A lower bound worked in full for CaOH, (3e, 3o)

The model geometry is linear, with these bond lengths in Å: Ca–O 1.96; O–H 0.96. H is the Coulomb Hamiltonian of 3 electrons in the 3 natural orbitals of a ²A₁ CASSCF/def2-SVP solution, with 13 inner orbitals (7 a₁, 3 b₁, 3 b₂) kept full.

Orbitals (C2v labels; main atomic weights):
1 (a₁): σ(O–H); O 2p 62%, H 1s 31%
2 (a₁): σ on Ca; Ca 4s 85%, Ca 4p 13%
3 (a₁): σ*(O–H); H 1s 62%, O 2p 24%

With E_pq = Σ_σ a†_pσ a_qσ, and leaving out the constant energy of the nuclei and inner orbitals, H = Σ h_pq E_pq + ½ Σ (pq|rs)(E_pq E_rs − δ_qr E_ps). The integrals below, rounded to whole millihartrees (mEh), define this finite model, whose lower bounds say nothing about the continuum. Those not related to them by permutation symmetry are zero.
h₁₁ = −1649, h₂₂ = −487, h₃₃ = −616, h₁₂ = −9, h₁₃ = 108, h₂₃ = −15
(11|11) = 774, (22|22) = 231, (33|33) = 809, (11|22) = 147, (11|33) = 761, (22|33) = 140
(12|12) = 1, (13|13) = 209, (23|23) = 1
(11|12) = 12, (11|13) = −91, (11|23) = 8, (12|13) = 1, (12|22) = −3, (12|33) = 13, (13|22) = −14, (13|23) = 5, (13|33) = −67, (22|23) = −3, (23|33) = 9

Enclose its lowest doublet energy E by a trial state and a certificate short enough to check.

Energy bounds are rounded outwards (lower ones down, upper ones up), and floors on eigenvalues and the certificate's constant are rounded down. Gaps come from the printed energies.

The determinant Φ with occupations |210⟩ has E₀ = 2h₁₁ + h₂₂ + (11|11) + 2(11|22) − (12|12) = −2718. These orthogonal functions have its spin:
E₃₁²Φ/2, with coupling to Φ (13|13) = 209, lies −2h₁₁ + 2h₃₃ − (11|11) + (33|33) − 2(11|22) + 2(22|33) + (12|12) − (23|23) = 2087 above it
On Φ and these, H − E₀ has the lower triangle [0; 209, 2087]. The coefficients 1, −0.1 give E ≤ −2718 − 20.93/1.01 ≤ −2738.72. Full CI, which is numerically exact, gives E ≤ −2738.746, so the correlation energy E₀ − E is 20.746 mEh.

On 3 electrons, H is a sum over pairs of K = (h + h′)/2 + v, where h and h′ act on the pair's two electrons and v is their repulsion. A doublet has on average 1.5 singlet and 1.5 triplet pairs. Each costs at least K's lowest eigenvalue for its spin (the D condition). The normalized pair 11 has 2×(−1649)/2 + 774 = −875.0, and 12 has (−1649 − 487)/2 + 147 ± 1. Here are K's blocks, as rounded lower triangles, each with a floor on its eigenvalues that was proved by exact elimination.
Singlet 11, 12, 13, 22, 23, 33: [−875.0; 10.6, −920.0; −52.3, 1.5, −162.5; 1.0, −10.6, 0, −256.0; 1.4, 40.0, 13.5, −14.8, −410.5; 209.0, 7.1, −18.4, 1.0, 2.1, 193.0] ≥ −930.0
Triplet 12, 13, 23: [−922.0; −0.5, −580.5; −40.0, 3.5, −412.5] ≥ −925.2
So E ≥ −1.5×930.0 − 1.5×925.2 = −2782.8, a gap of 212% of the correlation energy.

Holes give the Q condition. The full shell has the Fock elements F₁₁ = −1649 + 774 + 2×147 − 1 + 2×761 − 209 = 731, F₂₂ = −487 + 231 + 2×147 − 1 + 2×140 − 1 = 316, F₃₃ = −616 + 809 + 2×761 − 209 + 2×140 − 1 = 1785, F₁₂ = 21, F₁₃ = −78 and F₂₃ = 6, and the energy tr(h + F) = 80. Its 3 holes have −F for h and the same repulsion, and form 1.5 singlet and 1.5 triplet pairs.
Singlet 11, 12, 13, 22, 23, 33: [43.0; 2.1, −375.5; −73.5, 6.0, −288.0; 1.0, −19.1, 0, −85.0; 1.4, 25.0, 7.5, −8.5, −909.5; 209.0, 7.1, −39.6, 1.0, 8.5, −976.0] ≥ −1018.8
Triplet 12, 13, 23: [−377.5; 4.0, −706.0; −25.0, −2.5, −911.5] ≥ −912.7
So E ≥ 80 − 1.5×1018.8 − 1.5×912.7 ≥ −2817.3, a gap of 379%.

Subtracting squares first does better. Let γ_pq = ⟨E_pq⟩ and Γ_pq,rs = Σ_στ ⟨a†_pσ a†_qτ a_sτ a_rσ⟩ = Γ_qp,sr = Γ_rs,pq in a real state, so that ⟨H⟩ = Σ h_pq γ_pq + ½ Σ (pr|qs) Γ_pq,rs. ‖B‖² is ⟨B†B⟩ summed over any spin components, P†_pq = a†_p↑a†_q↓ + a†_q↑a†_p↓ (one term if p = q), and σ_pq = a†_p σ a_q with Pauli's matrices.
s₁ = ‖P†₂₂ − 0.11P†₁₂‖² = 1.0242 − 0.0121γ₁₁ − 1.0121γ₂₂ + 0.22γ₁₂ + 0.0121Γ₁₂,₁₂ + 0.0121Γ₁₂,₂₁ + 0.5Γ₂₂,₂₂ − 0.22Γ₁₂,₂₂
s₂ = ‖σ₁₁ + 0.22σ₁₃ − 0.02σ₃₁‖² = 3.0012γ₁₁ + 0.1452γ₃₃ + 1.32γ₁₃ − 3Γ₁₁,₁₁ − 0.0976Γ₁₃,₁₃ − 0.0488Γ₁₃,₃₁ − 1.2Γ₁₁,₁₃ + 0.0264Γ₁₁,₃₃
s₃ = ‖P†₁₁ + 0.1P†₃₃‖² = 1.01 − γ₁₁ − 0.01γ₃₃ + 0.5Γ₁₁,₁₁ + 0.005Γ₃₃,₃₃ + 0.1Γ₁₁,₃₃
s₄ = ‖σ₁₃ − 0.22σ₁₁ − 0.1σ₃₁‖² = 0.1752γ₁₁ + 3γ₃₃ − 1.32γ₁₃ − 0.1452Γ₁₁,₁₁ − 2.02Γ₁₃,₁₃ − 1.01Γ₁₃,₃₁ + 1.188Γ₁₁,₁₃ + 0.6Γ₁₁,₃₃

In ⟨H⟩ − 127.4s₁ − 154.6s₂ − 1363.6s₃ − 33.4s₄, these coefficients change:
constant: −1.0242×127.4 − 1.01×1363.6 ≥ −1507.72
γ₁₁: −1649 + 0.0121×127.4 − 3.0012×154.6 + 1363.6 − 0.1752×33.4 ≈ −753.7
γ₂₂: −487 + 1.0121×127.4 ≈ −358.06
γ₃₃: −616 − 0.1452×154.6 + 0.01×1363.6 − 3×33.4 ≈ −725.01
γ₁₂: −18 − 0.22×127.4 ≈ −46.03
γ₁₃: 216 − 1.32×154.6 + 1.32×33.4 ≈ 56.02
Γ₁₁,₁₁: 387 + 3×154.6 − 0.5×1363.6 + 0.1452×33.4 ≈ 173.85
Γ₁₂,₁₂: 147 − 0.0121×127.4 ≈ 145.46
Γ₁₂,₂₁: 1 − 0.0121×127.4 ≈ −0.54
Γ₁₃,₁₃: 761 + 0.0976×154.6 + 2.02×33.4 ≈ 843.56
Γ₁₃,₃₁: 209 + 0.0488×154.6 + 1.01×33.4 ≈ 250.28
Γ₂₂,₂₂: 115.5 − 0.5×127.4 = 51.8
Γ₃₃,₃₃: 404.5 − 0.005×1363.6 ≈ 397.68
Γ₁₁,₁₃: −182 + 1.2×154.6 − 1.188×33.4 ≈ −36.16
Γ₁₁,₃₃: 209 − 0.0264×154.6 − 0.1×1363.6 − 0.6×33.4 ≈ 48.52
Γ₁₂,₂₂: −6 + 0.22×127.4 ≈ 22.03
Sharing each, unrounded, among its equal moments gives new integrals, and a new K.
Singlet 11, 12, 13, 22, 23, 33: [−406.00; 0.70, −410.96; −5.76, 1.50, 354.48; 1.00, −0.70, 0, −254.46; 1.41, 0.00, 6.49, −14.85, −400.54; 48.52, 7.07, −74.95, 1.00, 2.12, 70.35] ≥ −411.08
Triplet 12, 13, 23: [−409.88; −0.50, −146.08; 0.00, −3.51, −402.54] ≥ −409.89
So E ≥ −1507.72 − 1.5×411.08 − 1.5×409.89 ≥ −2739.18, a gap of 2.1%, and with the short trial state −2739.18 ≤ E ≤ −2738.72.

What each square buys, with the weights optimized afresh each time:
square | E ≥ with those up to it | E ≥ with all but it
s₁ | −2776.7 | −2753.4
s₂ | −2766.3 | −2776.7
s₃ | −2742.6 | −2766.3
s₄ | −2739.2 | −2742.6

A semidefinite program over all squares of aa, a†a† and a†a (DQG) certifies −2738.748 (within 0.002 mEh).